Bounds from concavity in the Hubbard model on a chain with four-rings and four sites per cell at n = 1

Spin-½ electrons move on an infinite one-dimensional lattice with sites A, B, C and D in each cell. Each cell's bonds, with the far end's cell offset in brackets, are of three types:
  α: A–B, A–C
  β: B–D, C–D
  γ: C–D(1), D–B(1)
Coordination numbers are 2 for A, 3 for B and C, and 4 for D.

  H = −Σ_bonds t T_ij + Σ_sites (U/2) q_i²,

with T_ij = Σ_σ (c†_iσ c_jσ + h.c.) and q_i = n_i − 1. Here t = 1 and U = 12. There is n = 1 electron per site, and e is the ground-state energy per site. What do energy bounds at other values of U prove about w = ⟨∂H/∂U⟩ per site, in any ground state at U = 12?

Bounds on e and w are rounded outwards (lower ones down, upper ones up). Gaps come from the printed numbers.

Here w = 0.125⟨q_i² on A⟩ + 0.25⟨q_i² on B and C⟩ + 0.125⟨q_i² on D⟩, averaged over equivalent terms. The ground state at U = 12 is a trial state at any other U, so e(U) ≤ e(12) + (U − 12)w. A lower bound at a larger U therefore limits w from below, and one at a smaller U from above.

Lower bounds come from Anderson's argument. In a symmetry-averaged state equivalent terms have equal means, so one cell of H has the same mean as any cluster operator h with the same total coefficient for each type of term. That mean is at least the lowest level of h over all particle numbers. The equivalent sites are B ~ C. The coefficients are optimized on the sites A0 C0 D0 D1, and then on C0 D0 A1 B1 C1 D1 B2 D2, there with T_ij and S_i·S_j allowed on further pairs (S_i the spin at i), in 7 s a point. Sites are named by position, so B1 is site B of cell 1. Upper bounds are from matrix-product states of bond dimension up to 56. The gap between the two is given relative to the energy that the upper bound gains over uncorrelated sites, filled at random so as to minimize just the on-site terms. These have energy 0.

At U = 12, with sites numbered from 1 as listed, the coefficients on four sites round to
  h = −2 T_12 − 2 T_23 − 2 T_24 + 6 q_1² + 12 q_2² + 3 q_3² + 3 q_4².
With 0, 1, 2, … electrons the lowest levels are about 24.00, 10.68, 4.05, 0.51, −1.978, 0.51, 4.05, 10.68, 24.00. The proved minimum gives e ≥ −1.9785/4 ≥ −0.4947.

At U = 24, the coefficients on four sites round to
  h = −2 T_12 − 2 T_23 − 2 T_24 + 12 q_1² + 24 q_2² + 6 q_3² + 6 q_4².
The levels are about 48.00, 23.26, 11.08, 4.65, −1.009, 4.65, 11.08, 23.26, 48.00. The proved minimum gives e ≥ −1.0089/4 ≥ −0.2523.

The table's other lower bounds, including all those on 8 sites, come from separate certificates that are not shown. Unless stated otherwise, what follows uses the better lower bound in each row.
U | lower bound, 4 sites | lower bound, 8 sites | upper bound | gap
0 | −1.7321 | −1.5096 | – | –
3 | −1.2233 | −0.9143 | – | –
6 | −0.8668 | −0.5847 | −0.5311 | 10%
9 | −0.6385 | −0.4148 | – | –
12 | −0.4947 | −0.3180 | −0.2978 | 6.8%
18 | −0.3353 | −0.2152 | – | –
24 | −0.2523 | −0.1622 | −0.1549 | 4.7%
36 | −0.1684 | −0.1084 | – | –
48 | −0.1263 | −0.0813 | – | –

The chords from U = 12 are:
  to 0: w ≤ (−0.2978 + 1.5096)/12 ≤ 0.101
  to 3: w ≤ (−0.2978 + 0.9143)/9 ≤ 0.069
  to 6: w ≤ (−0.2978 + 0.5847)/6 ≤ 0.048
  to 9: w ≤ (−0.2978 + 0.4148)/3 ≤ 0.039
  to 18: w ≥ (−0.2152 + 0.2978)/6 ≥ 0.013
  to 24: w ≥ (−0.1622 + 0.2978)/12 ≥ 0.011
  to 36: w ≥ (−0.1084 + 0.2978)/24 ≥ 0.007
  to 48: w ≥ (−0.0813 + 0.2978)/36 ≥ 0.006
So 0.013 ≤ w ≤ 0.039, from U = 18 and 9. The trial state has 0.022 (uncertified). With four sites the range is 0.005 to 0.095.

At U = 6 the best chords go to 9 and 3: w ≥ (−0.4148 + 0.5311)/3 ≥ 0.038 and w ≤ (−0.5311 + 0.9143)/3 ≤ 0.128, against 0.067 in the trial state.
At U = 24 the best chords go to 36 and 18: w ≥ (−0.1084 + 0.1549)/12 ≥ 0.003 and w ≤ (−0.1549 + 0.2152)/6 ≤ 0.011, against 0.006 in the trial state.
Thus w falls by at least 0.027 from U = 6 to 24. Concavity also fills in the table: e(15) is at least the average of −0.3180 and −0.2152, so at least −0.2666, and at most −0.2978 + 3 × (0.039) ≤ −0.1808.